Quantum free energy of scalar vibrations on the checkerboard lattice with two types of bond at T = 1/2

The infinite checkerboard lattice has sites A and B in each cell (r₁,r₂). With a bare letter meaning cell 0, the bonds of type 1 are the translates of A–A(1,0), A–B(1,0), A–B(0,−1) and B–B(0,1); those of type 2 are the translates of A–B and A–B(1,−1). Each site has one displacement u, with mass 1. Bonds have energy ½κ(u − u′)², with κ = 2 on type 1 and 1 on type 2. With ħ and Boltzmann's constant 1, bound W, the excess of the quantum over the classical free energy per mode.

Bounds are rounded outwards (lower ones down, upper ones up), and the gaps between them come from the printed numbers.

W is the mean of g = T ln(sinh y/y), y = √x, over the eigenvalues x = ω² of D, the matrix of force constants. As a sum of T ln(1 + x/ν²) over Matsubara frequencies ν, g(x) has derivatives of alternating sign. The largest absolute row sum of D is 20, so x ≤ 20.

Summing the squares in a row of Dᵏ gives the diagonal of D²ᵏ.
D²: 10² + 4×2² + 2×1² = 118; D⁴: 118² + 4×36² + 2×12² + 10×4² + 4×2² + 2×1² = 19574; D⁶: 1492² + 2×556² + 2×554² + 2×107² + 2×104² + 4×100² + 2×96² + 2×80² + 4×38² + 4×16² + 10×8² + 2×6² + 2×5² + 6×4² + 2×2² = 3581596.

For k = 0, 1, …, the moments mₖ = ⟨xᵏ⟩ begin 1, 10, 118, 1492, 19574, 262700, 3581596, 49420136. The means of (20 − x)xᵏ begin 10, 82, 868, 10266, 128780, 1672404.

A Gauss, Radau or Lobatto rule replaces the spectrum by a few weighted nodes with the same moments up to order K, fixing none, one or both ends of x's range as nodes. The others are the roots of a polynomial that is orthogonal under the weight which vanishes at those ends. The rule integrates a Hermite interpolant of g, whose remainder has one sign, so rules with a node at 0 give lower bounds and the others upper bounds.
K = 1: Lobatto gives (1/2) g(0) + (1/2) g(20), so W ≥ 0.570.
   Gauss gives g(10), so W ≤ 0.659.
K = 2: Radau gives (9/59) g(0) + (50/59) g(59/5), so W ≥ 0.6385.
   Radau gives (50/59) g(41/5) + (9/59) g(20) ≈ 0.4725 + 0.1740, so W ≤ 0.6465.
K = 3: Lobatto gives (489/4340) g(0) + 0.82282 g(434/41) + (249/3860) g(20) ≈ 0 + 0.56739 + 0.07357, so W ≥ 0.6409.
   Gauss, from the roots of 3x² − 52x + 166, gives 0.3501 g((26 − √178)/3) + 0.6499 g((26 + √178)/3) ≈ 0.10933 + 0.53312, so W ≤ 0.6425.
K = 4: Radau, from the roots of 249x² − 4921x + 20917, gives 0.05206 g(0) + 0.3883 g(6.188) + 0.559655 g(13.5748) ≈ 0 + 0.17011 + 0.47193, so W ≥ 0.64204.
   Radau, from the roots of 489x² − 7871x + 22097, gives 0.29482 g(3.6228) + 0.68711391 g(12.473335) + 0.018067 g(20) ≈ 0.080209 + 0.541432 + 0.020605, so W ≤ 0.64225.
K = 5: Lobatto, from the roots of 22097x² − 412268x + 1597571, gives 0.04225 g(0) + 0.346067 g(5.49133) + 0.604910153 g(13.1658640) + 0.0067734 g(20) ≈ 0 + 0.1365869 + 0.4977846 + 0.0077250, so W ≥ 0.642096.
   Gauss, from the roots of 1089x³ − 26886x² + 184457x − 296810, gives 0.166266 g(2.31977) + 0.364377 g(8.42745) + 0.4693569 g(13.94148) ≈ 0.029969 + 0.207895 + 0.404275, so W ≤ 0.642139.
K = 6: Radau, from the roots of 148405x³ − 4250031x² + 36720334x − 89683263, gives 0.02858193 g(0) + 0.2407774 g(4.137207) + 0.3520295 g(10.24924) + 0.3786112 g(14.25161) ≈ 0 + 0.073870 + 0.236394 + 0.331857, so W ≥ 0.642121.
   Radau, from the roots of 674965x³ − 15512989x² + 95799926x − 131951017, gives 0.132891 g(1.92975) + 0.3364445 g(7.443138) + 0.5280450 g(13.61051) + 0.0026195 g(20) ≈ 0.0201432 + 0.1727878 + 0.4462111 + 0.0029875, so W ≤ 0.642130.

Gaps are relative to the last row's midpoint, W ≈ 0.642.
K | W ≥ | W ≤ | gap/W
6 | 0.6421211 | 0.6421296 | 0.0013%
7 | 0.6421233 | 0.6421253 | 0.00031%
8 | 0.64212452 | 0.64212488 | 5.6×10⁻⁵%
These rules and 20 exact moments took 0.04 s. The Wigner–Kirkwood series begins 5/6 − 59/180 + 746/2835 − 9787/37800 ≈ 0.5098. At K = 8, knowing only x ≤ 40 gives W ≤ 0.64212502, and having no ceiling W ≤ 0.64212521, which multiply the gap by 1.4 and 1.9.

The derivatives of √x and ln x alternate too, so the K = 8 rules put the zero-point energy per mode at 1.5263 ≤ ⟨ω⟩/2 ≤ 1.5302. For the classical free energy T⟨ln(ω/T)⟩ they give only the upper bound 0.8820, since the lower rule has a node at ω = 0.